A moment bootstrap for the site-dependent Hubbard model on the dice lattice at n = 1

Spin-½ electrons move on an infinite two-dimensional lattice with sites A, B and C in each cell. Each cell's bonds, with the far end's cell offset in brackets, are A–B, B–A(1,0), C–A(1,0), B–A(0,1), C–A(0,1), C–A(1,1). Coordination numbers are 6 for A, and 3 for B and C.

  H = −Σ_bonds t T_ij + Σ_sites (U/2) q_i²,

with T_ij = Σ_σ (c†_iσ c_jσ + h.c.) and q_i = n_i − 1. Here t = 1; U = 4 on A; U = −4 on B and C. There is n = 1 electron per site, and e is the ground-state energy per site. Which families of operators raise the lower bound on e most?

Bounds on e are rounded outwards (lower ones down, upper ones up). Gaps and percentages come from the rounded bounds.

For any operators O_a, the matrix ⟨O_a† O_b⟩ is positive semidefinite. The expectation values (moments) of a ground state averaged over the symmetries of H, particle–hole included, obey this. So the least energy of all symmetric moments that do, and that have the given density, is a lower bound, which a sum of squares certifies. Sites are named by position, so B10 is site B of cell (1,0). The equations of motion
  [c↑(A11), H] = −[c↑(C00) + c↑(B01) + c↑(C01) + c↑(B10) + c↑(C10) + c↑(B11)] + 4(n↓(A11) − ½) c↑(A11),
  [c↑(B00), H] = −[c↑(A00) + c↑(A01) + c↑(A10)] − 4(n↓(B00) − ½) c↑(B00)
suggest which O to try.

Positive density matrices on single bonds, kept throughout, give e ≥ −4.3472. At that optimum the amplitudes g = ⟨c†_i↑ c_j↑⟩ around site A have Σg² = 6 × 0.4983² ≈ 1.490, above Pauli's limit ⟨n↑⟩(1 − ⟨n↑⟩) = 0.500 × 0.500 ≈ 0.250. Operators are taken from windows: those of radius 0 to 3, counted in bonds, around the site B00 hold 1, 4, 16 and 25 sites. Taking as O every c_i and c†_i in the largest window gives −2.5855. That optimum has Σg² = 6 × 0.191² ≈ 0.219. The site is empty, spin up, spin down or doubly occupied with probabilities 0.089, 0.411, 0.411 and 0.089, for which Cauchy–Schwarz allows 0.411(√0.089 + √0.089)² ≈ 0.146, so no state has these moments. Adding b_iσ = (2n_i,−σ − 1)c_iσ gives −2.3354. With windows of radius 0, 1, 2 and 3 this bound is −4.3472, −2.9505, −2.3686 and −2.3354.

Upper bounds come from trial states. Uncorrelated sites, filled at random so as to minimize just the on-site terms, have energy −4/3. A BCS state (on-site pair amplitudes up to 0.32) gives e ≤ −2.0276. Separate strips holding 5/6 of the bonds, in matrix-product states of bond dimension 50, give e ≤ −1.9376. A gap is the distance from a lower bound to −2.0276, relative to the energy −4/3 + 2.0276 ≈ 0.6943 gained over the uncorrelated sites.

Each round now tries every remaining family and keeps the best. One-site operators fill the window of radius 3, and the others that of radius 2, which has 18 bonds. Here a pair i, j is a bond; a triple i, j, k is any three connected sites; l is two bonds from i; S is the spin. Adjoints and all spin components are included. The 4-site ρ is the density matrix of the sites B00 C00 A01 A10. A ground state also has ⟨[H, O]⟩ = 0, which is tried for number-conserving O of low degree whose equation needs no new moments. Trials above a size limit were skipped. Each entry is the rise of the rounded lower bound, in percent of the distance 0.3078 from −2.3354 to the upper bound, and 0 stands for anything under 0.05.
family | new moments at first | round 1 | round 2 | round 3 | round 4 | round 5 | round 6
{n_i, n_i², S_i, c†_i c_j} | 129 | 0 | 0 | 0 | 0 | 0 | 0
{c_i c_i, c_i c_j} | 47 | 0 | 0 | 0 | 0 | 0 | 0.1
q_i c_j | 71 | 6.5 | 0.7 | 0.1 | 0.3 | 0.2 | not tried
S_i c_j | 88 | 15.1 | kept | kept | kept | kept | kept
c†_i c_j c_j | 71 | 5.0 | 0.6 | 0.1 | 0.3 | 0.8 | kept
q_i q_j | 19 | 0 | 0 | 0 | 0 | 0 | 0
S_i b_j | 88 | 6.8 | 1.2 | 0.7 | kept | kept | kept
q_i b_j | 71 | 4.4 | 0.1 | 0.1 | 0.1 | 0.1 | not tried
c_i c_j c_k | 216 | 0 | 0 | 0 | 0 | 0 | 0
S_i c_l | 230 | 3.0 | 5.4 | kept | kept | kept | kept
4-site ρ | 156 | 6.5 | 1.5 | 0.4 | 0.4 | kept | kept
⟨[H, O]⟩ = 0 | 0 | 0.3 | 0.6 | 0.4 | 0.3 | 0.4 | 0.9
Once c†_i c_j c_j is in, the gain from ⟨[H, O]⟩ = 0 grows from 0.4% to 0.9%. Most of what q_i c_j offered in round 1 is also supplied by S_i c_j. Most of what S_i b_j offered in round 1 is also supplied by S_i c_j.

In the ladder each row adds to those above it. The last columns are some uncertified means at one optimum. Sums and limits use their unrounded values.
added | moments | largest matrix | seconds for this solve alone | lower bound | gap | q_i² on A | q_i² on B and C | T_ij | S_i·S_j | Σg² | its Cauchy–Schwarz limit
bonds only | 8 | 4 | <0.1 | −4.3472 | 334% | 0.542 | 0.542 | 1.993 | −0.344 | 1.490 | 0.248
c_i | 13 | 25 | <0.1 | −2.5855 | 80% | 0.178 | 0.881 | 0.765 | −0.053 | 0.219 | 0.146
b_i | 31 | 50 | <0.1 | −2.3354 | 44% | 0.291 | 0.857 | 0.694 | −0.001 | 0.180 | 0.206
S_i c_j | 119 | 86 | 0.1 | −2.2890 | 38% | 0.362 | 0.822 | 0.717 | −0.045 | 0.193 | 0.231
S_i c_l | 510 | 182 | 2 | −2.2725 | 35% | 0.357 | 0.819 | 0.709 | −0.051 | 0.189 | 0.230
S_i b_j | 852 | 218 | 4 | −2.2703 | 35% | 0.359 | 0.817 | 0.710 | −0.049 | 0.189 | 0.230
4-site ρ | 984 | 218 | 5 | −2.2691 | 35% | 0.361 | 0.814 | 0.712 | −0.049 | 0.190 | 0.231
c†_i c_j c_j | 1206 | 254 | 8 | −2.2666 | 34% | 0.367 | 0.811 | 0.715 | −0.050 | 0.192 | 0.232
⟨[H, O]⟩ = 0 | 1206 | 254 | 9 | −2.2639 | 34% | 0.365 | 0.800 | 0.720 | −0.052 | 0.194 | 0.232
all the others at once | 2058 | 326 | 22 | −2.2298 | 29% | 0.383 | 0.780 | 0.722 | −0.052 | 0.196 | 0.236
A spin with six neighbours has Σ_j S_i·S_j ≥ −2. In the row 'bonds only', site A holds a spin with probability 0.458, which allows −0.916, yet the sum is −2.063. The later rows respect this to 0.01 at that site.

From the bound −2.2639 after round 6, leaving out c_i costs 0.2313; b_i costs 0.1208; S_i c_j costs 0.0152; S_i c_l costs 0.0071; c†_i c_j c_j costs 0.0041; S_i b_j costs 0.0038; ⟨[H, O]⟩ = 0 costs 0.0027; 4-site ρ costs 0.0014.

The gap 0.2022 of the best bound splits among the terms of H by the difference of their uncertified means:
term | coefficient per site | mean in the bound | in the best trial state | part of the gap
q_i² on A | 2/3 | 0.3832 | 0.5154 | 0.088
q_i² on B and C | −4/3 | 0.7802 | 0.6989 | 0.108
T_ij | −2 | 0.7225 | 0.7197 | 0.006

Result: −2.2298 ≤ e ≤ −2.0276, a gap of 29%.